Intermediate Hamiltonians for an ion with a frozen exponential core

In the continuum in three dimensions, H = −½∇² + V(r) in atomic units, with V(r) = −2/r − 2(1/r + 6)e^(−12r). Bound the lowest level E with ℓ = 2 and with ℓ = 3, by splitting off a solvable Coulomb Hamiltonian H₀ and projecting the rest on N functions. Errors, in brackets, are relative to the binding energy.

Bounds are rounded outwards (lower ones down, upper ones up), and the Sturmians' κ and Z in the safe direction. Errors come from the printed numbers; those marked "under" are worst cases, rounded up.

Write H = H₀ + W with W > 0. By Cauchy–Schwarz, W ≥ Σ|i⟩(B⁻¹)ᵢⱼ⟨j| for any N functions, where Bᵢⱼ = ⟨i|1/W|j⟩. Bazley takes H₀'s lowest eigenstates, so the levels are bounded below by those of an N×N matrix, but capped at the first level of H₀ that is left out. Ritz's upper bound uses ⟨i|W|j⟩ in place of B⁻¹. Integrals and eigenvalues are enclosed in interval arithmetic, and errors are measured from the middle of a validated node count's interval. The tables give that matrix's lowest eigenvalue, the cap, and the resulting bounds.

For ℓ = 2, −0.222223878 < E < −0.222223877, and the next level is between −0.125001 and −0.125000. The base potential −4/r leaves W = 2/r + (−2/r − 12)e^(−12r). H₀'s levels begin −8/9, −0.5 and −0.32, and its first two reduced radial functions are r³e^(−4r/3) and (1 − r/3)r³e^(−r). In the first, ⟨1/W⟩ ≈ 1.312507, whose inverse 0.761901 replaces ⟨W⟩ = 17319768/19487171 ≈ 0.888778. For N = 2, with normalized functions, B ≈ [[1.3125068, −0.42291418], [−0.42291418, 2.6250039]] and B⁻¹ ≈ [[0.8036188, 0.1294710], [0.1294710, 0.4018109]].
N | matrix's lowest | cap | lower | Ritz | lower, next level
1 | −0.1270 | −0.5 | −0.500 (125%) | −0.0001 (99.96%) | −0.500 (300%)
2 | −0.221362 | −0.32 | −0.320 (44%) | −0.2192 (1.4%) | −0.320 (156%)
3 | −0.222484 | −2/9 | −0.22249 (0.12%) | −0.22189 (0.15%) | −0.223 (78%)
4 | −0.222484 | −8/49 | −0.22249 (0.12%) | −0.22190 (0.15%) | −0.164 (31%)
6 | −0.222484 | −8/81 | −0.22249 (0.12%) | −0.22191 (0.14%) | −0.12516 (0.13%)
The cap sets the lower bound on E at N = 1 and 2.

The deeper base −5.9/r, tuned for N = 6, has the levels −3481/1800, −1.0878125 and −0.6962. In its lowest state, ⟨1/W⟩ ≈ 0.456336, whose inverse 2.19137 replaces ⟨W⟩ ≈ 2.55570. For N = 2, with normalized functions, B ≈ [[0.456336, −0.147029], [−0.147029, 0.912654]] and B⁻¹ ≈ [[2.31134, 0.372358], [0.372358, 1.15569]].
N | matrix's lowest | cap | lower | Ritz | lower, next level
1 | 0.2575 | −1.0878125 | −1.088 (390%) | 0.622 (380%) | −1.088 (770%)
2 | −0.1806 | −0.6962 | −0.697 (214%) | −0.158 (29%) | −0.697 (458%)
3 | −0.22053 | −3481/7200 | −0.484 (118%) | −0.2190 (1.5%) | −0.484 (287%)
4 | −0.2222419 | −3481/9800 | −0.356 (60%) | −0.222176 (0.022%) | −0.356 (185%)
6 | −0.22224903 | −0.214877 | −0.222250 (0.012%) | −0.222191 (0.015%) | −0.215 (72%)
The cap sets the lower bound on E at N = 1, 2, 3 and 4.

Bound Coulomb states are not complete, but the Sturmians Sₙ, which are r³ e^(−κr) times Laguerre polynomials orthonormal in the weight 1/r, are. With a base −Z/r, they make H₀ + ½κ² diagonal, with entries κ(n + 3) − Z for n = 0, 1, …. Projecting W on Sₙ/r then proves E ≥ −½κ² if that diagonal plus B⁻¹ is positive, and no omitted entry is negative. Any Z ≥ 4 keeps W positive, and Z is taken about as large as the omitted entries allow. The Ritz column uses its own κ, at which −½κ² is its result, with a safety margin of 0.00002%. For N = 1, κ = 1 and Z = 4 give the entries −1 and 0, and B⁻¹ ≈ 1.99994 lifts the first to 1.0. For N = 2, κ = 0.8 and Z = 4 give the entries −1.6, −0.8 and 0. Then B ≈ [[0.500005, 0.0000107750], [0.0000107750, 0.500023]], and the sum [[0.399980, −0.0000430976], [−0.0000430976, 1.19991]] has determinant 0.48.
N | κ | Z | lower | Sturmian Ritz | time
1 | 1 | 4 | −0.500 (125%) | −0.222223821 (0.000025%) | 90 ms
2 | 0.8 | 4 | −0.320 (44%) | −0.222223821 (0.000025%) | 0.2 s
From below, these Sturmians don't beat the best result with six bound states.

For ℓ = 3, −0.125000002 < E < −0.125000001, and the next level is between −0.08000001 and −0.08000000. With the base −4/r, H₀'s levels begin −0.5, −0.32 and −2/9, and its first two reduced radial functions are r⁴e^(−r) and (1 − r/5)r⁴e^(−4r/5). In the first, ⟨1/W⟩ ≈ 2.25000, whose inverse 0.444444 replaces ⟨W⟩ = 20176788/40353607 ≈ 0.500000. For N = 2, with normalized functions, B ≈ [[2.25000, −0.664523], [−0.664523, 3.93750]] and B⁻¹ ≈ [[0.467760, 0.0789427], [0.0789427, 0.267291]].
N | matrix's lowest | cap | lower | Ritz | lower, next level
1 | −0.0556 | −0.32 | −0.320 (156%) | −0.0000003 (99.9998%) | −0.320 (300%)
2 | −0.12208 | −2/9 | −0.223 (78%) | −0.1196 (4.3%) | −0.223 (179%)
3 | −0.12500347 | −8/49 | −0.164 (31%) | −0.124958 (0.034%) | −0.1633 (104%)
4 | −0.1250103 | −1/8 | −0.125011 (0.0088%) | −0.124985 (0.012%) | −0.1250 (56%)
6 | −0.1250103 | −0.08 | −0.125011 (0.0088%) | −0.124985 (0.012%) | −0.0800085 (0.011%)
The cap sets the lower bound on E at N = 1, 2 and 3.

The deeper base −5/r, tuned for N = 6, has the levels −25/32, −0.5 and −25/72. In its lowest state, ⟨1/W⟩ ≈ 1.20000, whose inverse 0.833333 replaces ⟨W⟩ ≈ 0.937498. For N = 2, with normalized functions, B ≈ [[1.20000, −0.354412], [−0.354412, 2.10000]] and B⁻¹ ≈ [[0.877049, 0.148018], [0.148018, 0.501171]].
N | matrix's lowest | cap | lower | Ritz | lower, next level
1 | 0.0521 | −0.5 | −0.500 (300%) | 0.157 (226%) | −0.500 (525%)
2 | −0.1069 | −25/72 | −0.348 (178%) | −0.097 (22%) | −0.348 (335%)
3 | −0.124125 | −25/98 | −0.256 (105%) | −0.1234 (1.3%) | −0.256 (220%)
4 | −0.12499670 | −25/128 | −0.196 (57%) | −0.124986 (0.011%) | −0.196 (145%)
6 | −0.12500149 | −1/8 | −0.1250015 (0.0012%) | −0.1249978 (0.0018%) | −0.1250 (56%)
The cap sets the lower bound on E at N = 1, 2, 3 and 4.

With Sturmians, the entries are κ(n + 4) − Z. For N = 1, κ = 0.8 and Z = 4 give the entries −0.8 and 0, and B⁻¹ ≈ 2.00000 lifts the first to 1.2. For N = 2, κ = 0.667 and Z = 4 give the entries −1.332, −0.665 and 0.002. Then B ≈ [[0.500000, 5.88655×10⁻⁸], [5.88655×10⁻⁸, 0.500000]], and the sum [[0.668000, −2.35462×10⁻⁷], [−2.35462×10⁻⁷, 1.33500]] has determinant 0.89.
N | κ | Z | lower | Sturmian Ritz | time
1 | 0.8 | 4 | −0.320 (156%) | −0.124999976 (0.000020%) | 70 ms
2 | 0.667 | 4 | −0.223 (78%) | −0.124999976 (0.000020%) | 0.2 s
3 | 0.572 | 4 | −0.164 (31%) | −0.124999976 (0.000020%) | 0.4 s
4 | 0.500000003 | 4 | −0.1250000016 (under 5×10⁻⁷%) | −0.124999976 (0.000020%) | 1 s
From below, four Sturmians beat the best result with six bound states.